Bounds on the spread of a 15a′ hole in HSiBr

HSiBr lies in the yz plane, with z pointing from Si to Br and H on the +y side. It has Si–H = 1.54 Å, Si–Br = 2.27 Å and ∠HSiBr = 95°. Ĥ is the Coulomb Hamiltonian of 12 electrons (38 more are frozen) in 9 orbitals: 15a′² 16a′² 17a′² 6a″² 18a′² 19a′² of Hartree–Fock (RHF) in cc-pVDZ, and the 3 virtual combinations closest to the STO-3G space. Its rounded integrals define a finite-basis problem, not the continuum one. Energies are in eV, with totals counted from E(RHF) = −2861.893 Eh. The Fock levels are 15a′ −27.51 (91% on Br), 16a′ −18.06 (57% on Si), 17a′ −13.22 (52% on Br), 6a″ −11.70, 18a′ −11.70, 19a′ −9.41 (60% on Si), 7a″ 2.77 (94% on Si), 20a′ 6.84 (74% on Si) and 21a′ 11.40 (59% on Si). Percentages are uncertified weights of orbitals on atoms and, below, of vectors in excitations i → a of the RHF determinant (only the largest are listed).

ψ is the lowest of 1316 ¹A′ states (in Cs). An electron is suddenly removed from 15a′. Bound the probability F(t) that the ion is left less than t above ψ, from k Lanczos steps on the normalized hole state. Their diagonal and off-diagonal elements a_k and b_k are fixed by its first 2k energy moments (ψ comes from an untimed, verified diagonalization). Bounds are rounded outwards. Widths are taken from the printed bounds; other table entries, intermediate steps and diagnostics use unrounded values.

The 15a′ spin orbital has occupation 0.9993, and its hole spreads over 3080 ²A′ states with mean a₁ = 27.620, against Koopmans' 27.51. The variance, b₁² = 3.969², is 15% 15a′ 19a′ → 20a′, 15% 15a′ 17a′ → 20a′ and 13% 15a′ 6a″ → 7a″. By Cantelli, F(24) ≤ 3.969²/(3.969² + 3.620²) < 0.547 and F(36) ≥ 8.380²/(3.969² + 8.380²) ≈ 0.816.

With a₂ = 40.294 and b₂ = 9.223, the orthonormal polynomials at t = 30 are p₁ = 2.380/3.969 = 0.5996 and p₂ = (−10.294×0.5996 − 3.969)/9.223 = −1.0996. So a line at 30 can hold at most 1/(1 + 0.5996² + 1.0996²) ≈ 0.390. It does so when the Lanczos matrix is extended to 3×3 with the diagonal element 30 − 9.223×0.5996/(−1.0996) ≈ 35.0, which gives the rounded weights 0.5859 at 25.2, 0.3893 at 30 and 0.0248 at 47.8. By the Chebyshev–Markov–Stieltjes inequalities, its weight below t, without and with that line, encloses the true one: F(30) is in [0.585, 0.976]. No gap is needed.

The chain goes on with (a, b) = (45.1, 16.1), (47.5, 20.1), …, and 32 steps take 550 ms. The table bounds F(t), and its last row the most that any cell of a fine partition of the energy axis can hold:
t | k = 1 | k = 2 | k = 4 | k = 8 | k = 16 | k = 32
24 | [0, 0.547] | [0, 0.311] | [0, 0.231] | [0, 0.174] | [0, 0.147] | [0.002, 0.109]
26 | [0, 0.858] | [0, 0.829] | [0, 0.813] | [0.003, 0.776] | [0.020, 0.704] | [0.061, 0.587]
27 | [0, 0.977] | [0.016, 0.955] | [0.088, 0.926] | [0.138, 0.909] | [0.178, 0.894] | [0.241, 0.867]
28 | [0.008, 1] | [0.208, 0.967] | [0.327, 0.947] | [0.422, 0.932] | [0.488, 0.920] | [0.611, 0.900]
29 | [0.107, 1] | [0.431, 0.972] | [0.520, 0.957] | [0.609, 0.942] | [0.688, 0.929] | [0.779, 0.910]
30 | [0.264, 1] | [0.585, 0.976] | [0.642, 0.964] | [0.716, 0.949] | [0.785, 0.935] | [0.837, 0.919]
32 | [0.548, 1] | [0.746, 0.983] | [0.775, 0.974] | [0.824, 0.959] | [0.862, 0.946] | [0.882, 0.938]
36 | [0.816, 1] | [0.860, 0.995] | [0.882, 0.988] | [0.901, 0.978] | [0.912, 0.970] | [0.927, 0.956]
any one line | ≤ 1 | ≤ 0.95 | ≤ 0.89 | ≤ 0.85 | ≤ 0.78 | ≤ 0.67

Diagonalization (uncertified) finds the main lines 0.096 at 24.72 (22% 16a′ 6a″ → 7a″), 0.40 at 26.62 (39% 15a′ hole), 0.053 at 27.21 (13% 18a′ 19a′² → 20a′²) and 0.058 at 27.35 (9.7% 6a″ 18a′ 19a′ → 7a″ 20a′). The widest interval left, at t = 27, is 0.21 eV from the line at 27.21. No line has half the weight, but 32 steps do not prove it.

For each hole, the same bounds on F at a window's two ends bound the weight in it:
hole | occupation | a₁ | b₁ | k | heaviest Ritz line | window | weight in it
15a′ | 0.999 | 27.62 | 3.97 | 32 | 0.577 at 27.17 | 25 to 29 | [0.493, 0.899]
16a′ | 0.989 | 18.21 | 3.68 | 32 | 0.676 at 16.38 | 14 to 18 | [0.661, 0.732]
17a′ | 0.992 | 13.39 | 3.68 | 32 | 0.875 at 12.43 | 10 to 14 | [0.876, 0.924]
6a″ | 0.996 | 11.84 | 3.21 | 32 | 0.941 at 11.12 | 9 to 13 | [0.943, 0.945]
18a′ | 0.996 | 11.84 | 3.37 | 32 | 0.922 at 11.04 | 9 to 13 | [0.927, 0.941]
19a′ | 0.983 | 9.63 | 3.60 | 32 | 0.950 at 8.89 | 7 to 11 | [0.949, 0.951]